A characteristic polynomial for the spin-1/2 XXZ model on two tetrahedra that share an edge

The bonds ⟨ij⟩ are 1–2, 1–3, 1–4, 2–3, 2–4, 3–4, 3–5, 3–6, 4–5, 4–6, 5–6. H = Σ J [Δ SᵢᶻSⱼᶻ − SᵢˣSⱼˣ − SᵢʸSⱼʸ], in the sector whose total Sᶻ is N below its maximum. Enclose the lowest eigenvalue E₀ for
  (a) N = 3; J = 4; Δ = 0
  (b) N = 3; J = 4; Δ = 4
  (c) N = 3; J = 8 on 1–2, 3–4, 5–6 and 4 elsewhere; Δ = 2

Bounds are rounded outwards (lower ones down, upper ones up). Percentages come from the rounded numbers as printed.

(a) No off-diagonal element is positive, so by Perron–Frobenius some ground state is nonnegative and has every symmetry. Up to the site permutations (1 5 2 6), (1 2) and (3 4), and flipping all spins, the amplitudes (with their weights) are ψ₁ on ↓↓↓↑↑↑ (4), ψ₂ on ↓↓↑↑↓↑ (8), ψ₃ on ↓↑↓↑↓↑ (8). The weight w counts the configurations that share an amplitude. H is symmetric for the squared norm Σ wψ², and ⟨H⟩ = Σ wψ(Hψ)/Σ wψ². On the amplitudes, H acts as
  (Hψ)₁ = −2ψ₁ − 8ψ₂
  (Hψ)₂ = −4ψ₁ − 2ψ₂ − 8ψ₃
  (Hψ)₃ = −8ψ₂ − 6ψ₃
The sums of the principal minors, size by size, are −2 − 2 − 6 = −10; −28 + 12 − 52 = −68; 296. So q(x) = det(x − H) = x³ + 10x² − 68x − 296.

Expand about a whole number just below the spectrum: q(−14 + u) = u³ − 32u² + 240u − 128. The roots u are real because H is Hermitian, and positive because the signs alternate. With cₖ the coefficient of uᵏ, Σ 1/u = −c₁/c₀ and Σ 1/u² = (c₁² − 2c₀c₂)/c₀², and each sum exceeds the term of the lowest root. Σ 1/u = 15/8 gives E₀ ≥ −13.4667 (Newton's step), and Σ 1/u² = (240² − 2·128·32)/128² gives E₀ ≥ −14 + 128/√49408 ≥ −13.4242. The quotient of the sums is a weighted mean of the roots, so E₀ ≤ −14 + 240·128/49408 ≤ −13.3782. The trial state ψ = (5, 7, 8) has Hψ = (−66, −98, −104) and ⟨H⟩ = (−1320 − 5488 − 6656)/(100 + 392 + 512) = −3366/251 ≤ −13.4103.

Hence −13.4242 ≤ E₀ ≤ −13.4103, a gap of 0.10% of the trial energy's depth below the best unsymmetrized configuration (at 0). Numerically (uncertified) E₀ ≈ −13.4231, so the upper bound has 92% of the slack.

(b) Now
  (Hψ)₁ = 2ψ₁ − 8ψ₂
  (Hψ)₂ = −4ψ₁ − 14ψ₂ − 8ψ₃
  (Hψ)₃ = −8ψ₂ − 18ψ₃
The minors add to 2 − 14 − 18 = −30; −60 − 36 + 188 = 92; 952. So q(x) = x³ + 30x² + 92x − 952.

Now q(−25 + u) = u³ − 45u² + 467u − 127. Σ 1/u = 467/127 gives E₀ ≥ −24.7281, and Σ 1/u² = (467² − 2·127·45)/127² gives E₀ ≥ −25 + 127/√206659 ≥ −24.7207. Their quotient gives E₀ ≤ −25 + 467·127/206659 ≤ −24.7130. The trial state ψ = (2, 6, 7) has Hψ = (−44, −148, −174) and ⟨H⟩ = (−352 − 7104 − 9744)/(16 + 288 + 392) = −2150/87 ≤ −24.7126.

Hence −24.7207 ≤ E₀ ≤ −24.7130, a gap of 0.061% of the upper bound's depth below the best unsymmetrized configuration (at −12). Numerically E₀ ≈ −24.72057, so the upper bound has 98% of the slack.

(c) Now
  (Hψ)₁ = −8ψ₂
  (Hψ)₂ = −4ψ₁ − 8ψ₂ − 8ψ₃
  (Hψ)₃ = −8ψ₂ − 24ψ₃
The minors add to −8 − 24 = −32; −32 + 128 = 96; 768. So q(x) = x³ + 32x² + 96x − 768 = (x + 8)(x² + 24x − 96). The lowest root is E₀ = −12 − 4√15 ≈ −27.4919.